How low can the lattice energy of rigid-ion Na₃SCl be, over all crystal structures?

Ions are modelled as classical hard spheres with central point charges: Na⁺ of radius 1 Å, S²⁻ of radius 1.85 Å and Cl⁻ of radius 1.8 Å. Two ions that don't overlap have the energy Z_i Z_j/r, with r in Å, so the unit is e²/(4πε₀ Å), about 14.4 eV. The radii only define a model, which needn't reproduce a real compound. Bound E₀, the infimum of the Ewald energy per formula unit over all periodic arrangements with the composition Na₃SCl, at any density and with any cell.

Bounds are rounded outwards (lower ones down, upper ones up), and the separate crystals' energies up. Gaps come from the printed bounds, as does the final percentage saved, which is rounded up.

Onsager spreads each charge over its ion's surface. By Newton's theorem no pair energy changes, and the total with the self-energies Z²/(2R) is a nonnegative field energy. So E₀ ≥ −(3/1 + 4/1.85 + 1/1.8)/2 ≈ −(3 + 2.1622 + 0.5556)/2 ≥ −2.859. Shells of like sign may overlap, since that only lowers their repulsion. So the cations' shells can grow by δ if the anions' shrink by δ. The best δ solves 3/(1 + δ)² = 4/(1.85 − δ)² + 1/(1.8 − δ)², and δ = 0.24 gives E₀ ≥ −(3/1.24 + 4/1.61 + 1/1.56)/2 ≈ −(2.4194 + 2.4845 + 0.641)/2 ≥ −2.773.

The contact distances are Na–Na 2, Na–S 2.85, Na–Cl 2.8, S–S 3.7, S–Cl 3.65, Cl–Cl 3.6, and the radius ratios are 0.54 and 0.56. Each structure type (or its antitype) below has its free parameters tuned within a range and is shrunk until ions touch. Only the nearest shells are listed.
type | S around Na | Cl around Na | touching, to 0.5% | volume (Å³) | E, at most
ilmenite (c/a = 2.53) | 2 at 2.85–2.86, 1 at 4.78 | 2 at 2.80, 1 at 4.84 | Na–S, Na–Cl | 138 | −2.2840
tilted perovskite (c/a = 2.51) | 2 at 2.85, 2 at 5.40 | 1 at 2.80, 2 at 3.94 | Na–S, Na–Cl | 154 | −2.2618
cubic perovskite | 2 at 2.85, 8 at 6.37 | 4 at 4.03, 8 at 6.98 | Na–S | 185 | −2.1714
BaNiO₃ (c/a = 1) | 2 at 2.85, 2 at 6.36 | 2 at 4.03, 2 at 4.80 | Na–S | 225 | −2.0899
The first is R-3 (hexagonal axes) with a = 7.235 and c/a = 2.525, Cl at (0, 0, 0.353), S at (0, 0, 0.145), Na at (0.286, −0.006, 0.251). Separate crystals, Na₂S (fluorite type, −1.76799) + NaCl (rock salt type, −0.62413), give −2.3921, which is lower.
The ilmenite type lies 0.489 above the better smearing bound. No shells overlap in it, so all of that is field energy.

More generally, replace each pair energy by a smooth h_ij(r) that is no larger beyond contact. If the matrix of Fourier transforms ĥ_ij(k) is positive semidefinite, the sum of h over all pairs and self-pairs is a sum of squares over k, so E₀ ≥ −[3h_NaNa(0) + h_SS(0) + h_ClCl(0)]/2. A semidefinite program takes h_ij as a Gaussian-smoothed pair energy plus a polynomial in r² times a Gaussian, and interval arithmetic verifies it. Its dual is the relaxed optimum, a set of neighbour shells (uncertified, and counted only above 0.02 neighbours) that no crystal need have. Gaps are relative to the best lattice energy found.
method | S touching Na | Cl touching Na | h_NaNa(0), h_SS(0), h_ClCl(0) | lower bound | gap | seconds (per Gaussian width)
ionic radii | – | – | 1.000, 2.162, 0.556 | −2.859 | 20% | –
shifted radii | – | – | 0.8065, 2.4845, 0.6410 | −2.773 | 16% | –
degree 3 | 4.3 | 2.27 | 0.704, 2.341, 0.605 | −2.529 | 5.7% | 0.5
degree 7 | 3.86 | 1.99 | 0.7086, 2.2558, 0.5819 | −2.4818 | 3.7% | 0.6
degree 15 | 3.83 | 1.96 | 0.7089, 2.2485, 0.5799 | −2.4776 | 3.6% | 1.2
degree 23 | 3.83 | 1.96 | 0.70881, 2.24830, 0.57988 | −2.4774 | 3.6% | 2.4
So −2.4774 ≤ E₀ ≤ −2.3921.

nearest shells | relaxed optimum | ilmenite type
Na around Na | 9.33 at 3.28, 18.3 at 5.07 | 3 at 3.62–3.66, 1 at 3.81
S around Na | 3.83 at 2.85, 10.4 at 5.40 | 2 at 2.85–2.86, 1 at 4.78
Cl around Na | 1.96 at 2.80, 5.37 at 5.34 | 2 at 2.80, 1 at 4.84
S around S | 8.69 at 4.11, 6.35 at 5.77 | 3 at 4.25, 1 at 5.30
Cl around S | 5.57 at 4.05, 3.34 at 5.71 | 1 at 3.80, 3 at 4.76
Cl around Cl | 0.76 at 3.99, 1.75 at 5.65 | 3 at 4.24, 1 at 5.37
Without the hard cores between like charges, the gap grows by less than a hundredth of itself.

So forming Na₃SCl from the separate crystals above can save at most 3.6% of their lattice energy.